The low levels of He₄H₃¹⁰⁺ as a piece of the body-centred cubic lattice

Nuclei 1–7, of charges 2, 1, 2, 1, 2, 1, 2, are fixed at (0,2,0), (1,1,1), (2,0,0), (2,2,0), (2,4,0), (3,3,1) and (4,2,0), in units of 1.2/√3. An electron in ℝ³, at distances r₁, …, r₇ from them, has H = −½Δ − 2/r₁ − 1/r₂ − 2/r₃ − 1/r₄ − 2/r₅ − 1/r₆ − 2/r₇ in atomic units. Which levels lie below −5.12, and in what order?

Bounds are rounded outwards (lower ones down, upper ones up). Gaps come from the printed bounds.

The point group C₂v makes the sites within {1,3,5,7} and {2,6} equivalent. Its 4 symmetry sectors are named here by a function that belongs to each, about the centroid, (s) being the invariant one. The second level of (s) is called 2(s). One s orbital on each of the 7 sites spans 3×(s), 2×(x+y), (x−y) and (x²−y²), and the 21 p orbitals span 6×(s), 6×(x+y), 5×(x−y) and 4×(x²−y²).

The table gives the distances Rᵢⱼ and, from their unrounded values, the potential of the other charges Zⱼ and ⟨H⟩ (rounded up) in each nucleus's own 1s orbital.
site | to 1 | to 2 | to 3 | to 4 | to 5 | to 6 | to 7 | Σ Zⱼ/Rᵢⱼ | 1s energy
1 | 0 | 1.2 | 1.96 | 1.39 | 1.96 | 2.30 | 2.77 | 4.75 | −6.71
2 | 1.2 | 0 | 1.2 | 1.2 | 2.30 | 1.96 | 2.30 | 6.42 | −5.99
4 | 1.39 | 1.2 | 1.39 | 0 | 1.39 | 1.2 | 1.39 | 7.44 | −6.74

By Birman–Schwinger, the levels below −(3.2)²/2 are as many as the eigenvalues above 3.2 of Σ ZᵢPᵢₙ/n, where Zᵢ is site i's charge and Pᵢₙ projects on its shell n of Sturmians (hydrogen orbitals with exponent 3.2) in the inner product of −½Δ + 5.12. Past shell N, replacing 1/n by 0 can only lower that count, and by 1/(N+1) only raise it. The larger count is finite once 11/(N+1) < 3.2, from N = 3 on. Interval arithmetic gives these numbers of levels in each sector, and of states in all:
N | (s) | (x+y) | (x−y) | (x²−y²) | states | time
2 | ≥0 | ≥0 | ≥0 | ≥0 | ≥0 | 6 ms
3 | 1–7 | 0–6 | 0–5 | 0–4 | 1–22 | 30 ms
4 | 1–4 | 1–2 | 1–2 | 0–1 | 3–9 | 60 ms
6 | 3 | 1 | 1 | 1 | 6 | 0.1 s
So exactly 6 states, not counting spin, lie below −5.12.

Moving the exponent from 3.2 until a count changes encloses each level E.
level | N=4 (0.2 s) | N=8 (0.8 s) | N=11 (4.1 s) | functions | last gap/(−E)
1(s) | [−8.27, −7.08] | [−7.921, −7.853] | [−7.905, −7.879] | 953 | 0.3%
2(s) | [−6.68, −4.66] | [−5.74, −5.56] | [−5.688, −5.624] | 953 | 1%
3(s) | [−5.81, −3.76] | [−5.550, −5.481] | [−5.542, −5.522] | 953 | 0.4%
1(x+y) | [−7.85, −5.48] | [−7.11, −6.95] | [−7.066, −7.007] | 917 | 0.8%
1(x−y) | [−7.76, −5.29] | [−6.87, −6.67] | [−6.820, −6.744] | 851 | 1%
1(x²−y²) | [−7.59, −4.05] | [−6.40, −6.09] | [−6.32, −6.20] | 821 | 2%
Of 12 pairs of levels in different sectors, these columns order 0, 12 and 12. N = 11 proves 1(s) < 1(x+y) < 1(x−y) < 1(x²−y²) < 2(s) < 3(s).

The first excitation, to 1(x+y), costs between 0.813 and 0.898.

With all lengths times 2, N = 11 gives 1(s) in [−4.63, −4.40], 1(x+y) in [−4.59, −4.26], 1(x−y) in [−4.58, −4.22], 1(x²−y²) in [−4.56, −4.17], 2(s) in [−4.11, −3.93] and 3(s) in [−3.516, −3.477]. These enclosures don't show that any pair changes order.